Do 4pσ and 4dπ cross in NHe⁸⁺?

An electron in ℝ³ has H = −½Δ − 7/r_A − 2/r_B in atomic units, with A and B fixed R apart. In ξ = (r_A+r_B)/R and η = (r_B−r_A)/R, the level 4pσ has axial angular momentum m = 0, 2 nodes in ξ and one node in η, and 4dπ has m = 1, one node in ξ and one node in η (the names are those of the united atom). Are their energies E(R) ever equal?

Bounds are rounded outwards (lower ones down, upper ones up). The column "apart by at least" and the percentage come from the printed bounds.

4pσ starts from charge 9's 4p as −81/32 − (189/80)R². 3sσ and 4pσ never cross, so at large R they end at −49/18 (n = 3 on A) and −49/32 (n = 4 on A), 4pσ with parabolic numbers n₁ = 2, n₂ = 1. There it is about −49/32 − 2/R + 12/(7R²).
4dπ starts from charge 9's 4d as −81/32 − (27/160)R². 3pπ and 4dπ never cross, so at large R they end at −49/18 (n = 3 on A) and −49/32 (n = 4 on A), 4dπ with parabolic numbers n₁ = 1, n₂ = 1. There it is about −49/32 − 2/R.
These series put 4pσ lower at small R and 4dπ lower at large R.

With E = −2p²/R², 2r_Ar_B(H−E) is the sum of X = −∂(ξ²−1)∂ + m²/(ξ²−1) + p²(ξ²−1) − 9Rξ on ξ > 1 and Y = −∂(1−η²)∂ + m²/(1−η²) + p²(1−η²) − 5Rη on |η| < 1. 4pσ pairs X's third eigenvalue α with Y's second β, and 4dπ the second with the second. As α + β grows with p and vanishes at the level, a level is above a trial energy exactly when its α + β > 0 there. On Laguerre and Legendre series, X and Y are diagonal plus a sum of squares. Dropping the squares beyond a cut gives exact floors under α and β, and zeroing the coefficients beyond it gives ceilings.
At R = 0.5 and p = 0.57, 4pσ has α ≤ −2.64 and β ≤ 2.57, so α + β ≤ −0.07; 4dπ has α ≥ −6.1 and β ≥ 6.2, so α + β ≥ 0.1. So 4pσ < −2(0.57/0.5)² < 4dπ.
At R = 0.9 and p = 1.005, 4pσ has α ≥ −3.15 and β ≥ 3.29, so α + β ≥ 0.14; 4dπ has α ≤ −6.9 and β ≤ 6.8, so α + β ≤ −0.1. So 4dπ < −2(1.005/0.9)² < 4pσ.
Hence they cross between 0.5 and 0.9. At 0.9, cuts at N Laguerre and L Legendre terms give:
N | L | 4dπ | 4pσ | apart by at least | time
4 | 3 | [−2.73, −2.51] | [−2.65, −2.42] | overlap | 6 ms
4 | 5 | [−2.5309, −2.5301] | [−2.4642, −2.4622] | 0.0659 | 6 ms
4 | 7 | [−2.5304, −2.5301] | [−2.4625, −2.4623] | 0.0676 | 6 ms

Bisecting [0.5, 0.9], with cuts that enclose each level to 1/30 of their difference before rounding:
R | 4pσ | 4dπ | lower | N, L (each the larger of the two levels')
0.7 | [−2.5476, −2.5475] | [−2.5502, −2.5501] | 4dπ | 5, 6
0.6 | [−2.590, −2.589] | [−2.554, −2.553] | 4pσ | 5, 5
0.65 | [−2.570, −2.568] | [−2.553, −2.552] | 4pσ | 5, 5
0.68 | [−2.5562, −2.5561] | [−2.5514, −2.5512] | 4pσ | 5, 6
0.69 | [−2.5519, −2.5518] | [−2.5508, −2.5507] | 4pσ | 5, 6
0.695 | [−2.54969, −2.54968] | [−2.55047, −2.55044] | 4dπ | 5, 6
0.692 | [−2.55098, −2.55096] | [−2.55063, −2.55062] | 4pσ | 6, 6
0.694 | [−2.55012, −2.55011] | [−2.55052, −2.55051] | 4dπ | 6, 6
A crossing lies in [0.692, 0.694], a range of 0.29%. The product RE falls as R grows, by the virial theorem, so the energy there is between 0.694×(−2.5502)/0.692 ≥ −2.558 and 0.692×(−2.5509)/0.694 ≤ −2.543, using long cuts for 4pσ's floor at 0.694 and its ceiling at 0.692.

There, uncertified, 4pσ has kinetic energy 2.25, ⟨ξ⟩ = 3.05 and ⟨η⟩ = −0.16 in its eigenfunctions of X and Y, and 4dπ has 2.51, 3.53 and −0.05, so the slopes differ by 0.26/0.692 ≈ 0.38.

Since RE falls, on a stretch [x, y] the difference 4pσ − 4dπ is at least (y × 4pσ's floor at y − x × 4dπ's ceiling at x)/y:
on [1.88, 2], (1.88×2.31 − 2×2.16)/2 ≥ 0.0114;
on [1.77, 1.88], (1.77×2.34 − 1.88×2.18)/1.88 ≥ 0.0230;
on [1.67, 1.77], (1.67×2.36 − 1.77×2.2)/1.77 ≥ 0.0266;
on [1.571, 1.67], (1.571×2.39 − 1.67×2.23)/1.67 ≥ 0.0183;
on [1.48, 1.571], (1.48×2.41 − 1.571×2.25)/1.571 ≥ 0.0204;
on [1.397, 1.48], (1.397×2.43 − 1.48×2.27)/1.48 ≥ 0.0237;
on [1.322, 1.397], (1.322×2.44 − 1.397×2.3)/1.397 ≥ 0.00900;
on [0.9, 0.905], (0.9×2.53 − 0.905×2.461)/0.905 ≥ 0.0550.
With 10 more such stretches, not shown, that excludes a crossing from 0.9 to 2.